A ladder of bounds on the lowest ¹Σ⁺, ³Σ⁺ and ³Π levels of CH₂⁶⁺ (line, R = 0.6 bohr)

Two electrons move in the continuum around fixed nuclei: C, H(1) and H(2) lie on a line in that order, with spacing R, where R = 0.6. In atomic units Ĥ = h₁ + h₂ + 1/r₁₂, with h = −∇²/2 − 6/r_C − 1/r_H(1) − 1/r_H(2). Energies omit the nuclear repulsion, 1/0.6 + 6/0.6 + 6/1.2 ≈ 16.667. The point group is C∞v, of whose rotations about the z axis only multiples of 45° are used to sort the states. In each of the sectors ¹Σ⁺ (totally symmetric), ³Σ⁺ and ³Π (transforming like x), the levels are E₀ ≤ E₁ ≤ …, with each multiplet counted once. Enclose E₀.

Bounds are rounded outwards (lower ones and ρ down, upper ones up). Percentage gaps come from the printed numbers.

The simplest bound unites the centres. With the hydrogen-like g_A = −∇²/2 − 8/r_A, h = (3/4)g_C + (1/8)g_H(1) + (1/8)g_H(2), so dropping the repulsion and filling each g's shells gives at least −64 for singlets (1s²) and −40 for triplets (1s 2s). The states of h below −1.58 are counted by the eigenvalues above 1 of its Birman–Schwinger kernel. Expanding that in 1950 Sturmians, with a bound on the rest, shows that eigenvalue number 31 is at most 0.936, so there are only 30: 10×σ + 6×π + 3×δ + φ. Gaussian orbitals |i⟩ approximate those, and 6×σ + 3×π + δ more allow for correlation. Bounds on their residuals prove h ≥ Σ eᵢ|i⟩⟨i| − 1.58(1 − P), where P projects on all 44. These are the main ones used below, with their radius about the centre of charge, their mean inverse distance from each kind of centre (which shows where they sit) and their e:

orbital | √⟨r²⟩ | ⟨1/r_C⟩ | ⟨1/r_H(1)⟩ | ⟨1/r_H(2)⟩ | e
1σ | 0.359 | 5.99 | 1.70 | 0.84 | −20.521
2σ | 0.739 | 1.66 | 2.39 | 1.51 | −7.931
1π | 0.841 | 1.61 | 1.26 | 0.81 | −6.469
3σ | 1.07 | 1.59 | 0.92 | 0.61 | −5.974
4σ | 1.3 | 1.02 | 1.14 | 1.55 | −4.154
2π | 1.5 | 0.85 | 0.90 | 0.86 | −3.549
5σ | 1.7 | 0.80 | 0.96 | 0.72 | −3.491
3π | 1.9 | 0.76 | 0.66 | 0.51 | −3.082
4π | 2.4 | 0.52 | 0.52 | 0.55 | −2.050

¹Σ⁺ has 16·17/2 (σ⊗σ) + 9·10/2 (π⊗π) + 4·5/2 (δ⊗δ) + 1·2/2 (φ⊗φ) = 192 configurations. ³Σ⁺ has 16·15/2 (σ⊗σ) + 9·8/2 (π⊗π) + 4·3/2 (δ⊗δ) = 162 configurations. ³Π has 16·9 (σ⊗π) + 9·4 (π⊗δ) + 4·1 (δ⊗φ) = 184 configurations. Without repulsion a configuration has its bare energy, the sum of its e. A state with an electron outside P is only known to lie above −20.521 − 1.58 = −22.101, a ceiling on every bound from these orbitals. Bazley's projection restores part of the repulsion: by Cauchy–Schwarz, 1/r₁₂ is at least the operator that is (Q r₁₂ Q)⁻¹ on a set Q of configurations and 0 elsewhere, so that replacement lowers every level.

Alone in Q, a configuration is lifted by 1/⟨r₁₂⟩, which is less than its true ⟨1/r₁₂⟩, while the others stay at their bare energies. The lowest few are:

sector | configuration | bare | ⟨r₁₂⟩ | bare + 1/⟨r₁₂⟩ | ⟨1/r₁₂⟩
¹Σ⁺ | (1σ)² | −20.521 − 20.521 = −41.042 | 0.3649 | −38.30 | 3.75
¹Σ⁺ | 1σ 2σ | −20.521 − 7.931 = −28.452 | 0.8139 | −27.22 | 1.67
¹Σ⁺ | 1σ 3σ | −20.521 − 5.974 = −26.495 | 0.9212 | −25.41 | 1.52
¹Σ⁺ | 1σ 4σ | −20.521 − 4.154 = −24.675 | 1.368 | −23.94 | 1.02
³Σ⁺ | 1σ 2σ | −20.521 − 7.931 = −28.452 | 0.8597 | −27.29 | 1.38
³Σ⁺ | 1σ 3σ | −20.521 − 5.974 = −26.495 | 0.9468 | −25.44 | 1.26
³Σ⁺ | 1σ 4σ | −20.521 − 4.154 = −24.675 | 1.380 | −23.95 | 0.916
³Σ⁺ | 1σ 5σ | −20.521 − 3.491 = −24.012 | 1.599 | −23.39 | 0.760
³Π | 1σ 1π | −20.521 − 6.469 = −26.990 | 0.8364 | −25.79 | 1.44
³Π | 1σ 2π | −20.521 − 3.549 = −24.070 | 1.442 | −23.38 | 0.834
³Π | 1σ 3π | −20.521 − 3.082 = −23.603 | 1.770 | −23.04 | 0.720
³Π | 1σ 4π | −20.521 − 2.050 = −22.571 | 2.290 | −22.13 | 0.515

With Q made of all configurations of the lowest orbitals (47 s in all), each sector's first two levels are bounded as follows:

orbitals | size of Q in ¹Σ⁺ | E₀ ≥ | E₁ ≥ | size of Q in ³Σ⁺ | E₀ ≥ | E₁ ≥ | size of Q in ³Π | E₀ ≥ | E₁ ≥
1 | 1 | −38.302 | −28.452 | 0 | −28.452 | −26.495 | 0 | −26.990 | −24.070
2 | 3 | −38.260 | −27.194 | 1 | −27.289 | −26.495 | 0 | −26.990 | −24.070
4 | 4 | −38.252 | −27.191 | 1 | −27.289 | −26.495 | 2 | −25.793 | −24.070
5 | 7 | −38.200 | −27.187 | 3 | −27.279 | −25.427 | 3 | −25.786 | −24.070
8 | 13 | −38.186 | −27.135 | 7 | −27.242 | −25.426 | 8 | −25.772 | −23.603
13 | 22 | −38.176 | −27.116 | 13 | −27.231 | −25.421 | 18 | −25.738 | −23.362
18 | 47 | −38.159 | −27.103 | 34 | −27.221 | −25.387 | 36 | −25.736 | −23.355
30 | 83 | −38.150 | −27.098 | 63 | −27.217 | −25.376 | 81 | −25.723 | −23.335
37 | 134 | −38.056 | −27.030 | 109 | −27.178 | −25.328 | 131 | −25.677 | −23.299
44 | 192 | −37.690 | −26.946 | 162 | −27.138 | −25.290 | 184 | −25.629 | −23.291

For a normalized ψ of K symmetrized correlated Gaussians, λ = ⟨Ĥ⟩ is an upper bound and r = (Ĥ − λ)ψ is the residual. If λ < ρ ≤ E₁, then (Ĥ − E₀)(Ĥ − ρ) ≥ 0, which gives Temple's E₀ ≥ λ − ‖r‖²/(ρ − λ). Even with half its kinetic energy, h is certified to stay above −40. So with T the electrons' kinetic energy and any s > 0, Ĥ + c ≥ (T + s)/2 for c = 80 + s/2. Dividing the product by Ĥ + c discounts the residual's short wavelengths, and gives the weighted bound E₀ ≥ λ − μ(ρ + c)/(ρ − λ) for a certified μ ≥ 2⟨r|(T + s)⁻¹|r⟩. Both norms are rounded up far enough to cover the rounding of λ.

¹Σ⁺ has ρ = −26.946, s = 20 and c = 90:

K | λ | ‖r‖² | μ | Temple's bound | weighted bound | seconds
2 | −36.680 | 631 | 1.64 | −101.6 | −47.304 | 0.05
4 | −37.251 | 432 | 0.441 | −79.2 | −39.950 | 0.1
8 | −37.421 | 205 | 0.0644 | −57.0 | −37.809 | 0.2
16 | −37.4439 | 91.9 | 0.00837 | −46.20 | −37.4942 | 0.4
32 | −37.44716 | 32.0 | 0.000816 | −40.50 | −37.45206 | 1
64 | −37.447465 | 13.8 | 6.12×10⁻⁵ | −38.77 | −37.447833 | 2.7
128 | −37.4474867 | 6.72 | 4.08×10⁻⁶ | −38.088 | −37.4475112 | 9.6

In the last row ρ − λ = 10.5014867, so the weighted bound subtracts 4.08×10⁻⁶·63.054/10.5014867 ≤ 0.0000245.

³Σ⁺ has ρ = −25.29, s = 20 and c = 90:

K | λ | ‖r‖² | μ | Temple's bound | weighted bound | seconds
4 | −26.756 | 278 | 0.425 | −216.4 | −45.516 | 0.2
8 | −27.000 | 181 | 0.185 | −132.9 | −34.001 | 0.4
16 | −27.098 | 93.5 | 0.0475 | −78.9 | −28.799 | 0.8
32 | −27.120 | 50.0 | 0.00795 | −54.5 | −27.402 | 1.8
64 | −27.1234 | 20.2 | 0.000878 | −38.2 | −27.1544 | 4.5
128 | −27.12375 | 8.08 | 7.58×10⁻⁵ | −31.54 | −27.12643 | 12
256 | −27.123778 | 5.91 | 1.17×10⁻⁵ | −30.35 | −27.124191 | 39

In the last row ρ − λ = 1.833778, so the weighted bound subtracts 1.17×10⁻⁵·64.71/1.833778 ≤ 0.000413.

³Π has ρ = −23.291, s = 20 and c = 90 (its Gaussians also reach ³Φ, which Bazley's bound puts above −22.101):

K | λ | ‖r‖² | μ | Temple's bound | weighted bound | seconds
4 | −25.416 | 262 | 0.352 | −148.8 | −36.467 | 0.3
8 | −25.575 | 142 | 0.0637 | −87.8 | −27.436 | 0.6
16 | −25.606 | 70.6 | 0.0134 | −56.2 | −25.993 | 1.3
32 | −25.6118 | 28.2 | 0.00160 | −37.8 | −25.6578 | 2.3
64 | −25.61239 | 9.73 | 0.000285 | −29.81 | −25.62058 | 5.5
128 | −25.61248 | 7.83 | 8.25×10⁻⁵ | −28.99 | −25.61486 | 15
256 | −25.612508 | 5.84 | 2.08×10⁻⁵ | −28.13 | −25.613106 | 52

In the last row ρ − λ = 2.321508, so the weighted bound subtracts 2.08×10⁻⁵·66.709/2.321508 ≤ 0.000598.

Here are the lower bounds together. In brackets is each one's gap to the best upper bound, relative to the ionization energy (the ion's ground energy, from a separate trial function, less this level's upper bound: −20.518 + 37.447 = 16.929 for ¹Σ⁺, −20.518 + 27.123 = 6.605 for ³Σ⁺, −20.518 + 25.612 = 5.094 for ³Π).

method | ¹Σ⁺ | ³Σ⁺ | ³Π
united centres | −64 (157%) | −40 (195%) | −40 (282%)
bare | −41.042 (21%) | −28.452 (20%) | −26.990 (27%)
Bazley, one configuration | −38.302 (5.0%) | −27.289 (2.5%) | −25.795 (3.6%)
Bazley, 44 orbitals | −37.690 (1.4%) | −27.138 (0.22%) | −25.629 (0.32%)
Temple | −38.088 (3.8%) | −30.35 (49%) | −28.13 (49%)
weighted | −37.4475112 (0.00014%) | −27.124191 (0.0063%) | −25.613106 (0.012%)
E₀ ∈ | [−37.4475112, −37.4474867] | [−27.124191, −27.123778] | [−25.613106, −25.612508]

³Σ⁺ − ¹Σ⁺ is in [10.3232957, 10.3237332], and the first row whose bound on ³Σ⁺ proves that order is "bare". ³Π − ¹Σ⁺ is in [11.8343807, 11.8350032], and the first row whose bound on ³Π proves that order is "bare". Adding at least 16.666 for the centres puts ¹Σ⁺ above −20.782, at least 11.565 above separated ground-state C⁴⁺ + H⁺ + H⁺ (at most −(6 − 5/16)² ≤ −32.347, by a screened 1s² trial function). Adding at least 16.666 for the centres puts ³Σ⁺ above −10.459, at least 8.041 above separated ground-state C⁵⁺ + H + H⁺ (−18 − 1/2 = −18.5). The lowest triplet is ³Σ⁺, as the same methods give ³Π ≥ −25.613106, ³Δ ≥ −23.050 and at least −22.101 in every other sector. The last trial functions have these means, which are not bounds (Σ runs over the electrons, and equivalent centres are averaged):

state | kinetic energy | r₁₂ | 1/r₁₂ | Σ1/r_C | Σ1/r_H(1) | Σ1/r_H(2)
¹Σ⁺ | 32.369 | 0.396 | 3.434 | 11.357 | 3.417 | 1.692
³Σ⁺ | 22.895 | 0.927 | 1.272 | 7.485 | 3.957 | 2.422
³Π | 22.004 | 0.920 | 1.309 | 7.397 | 2.898 | 1.648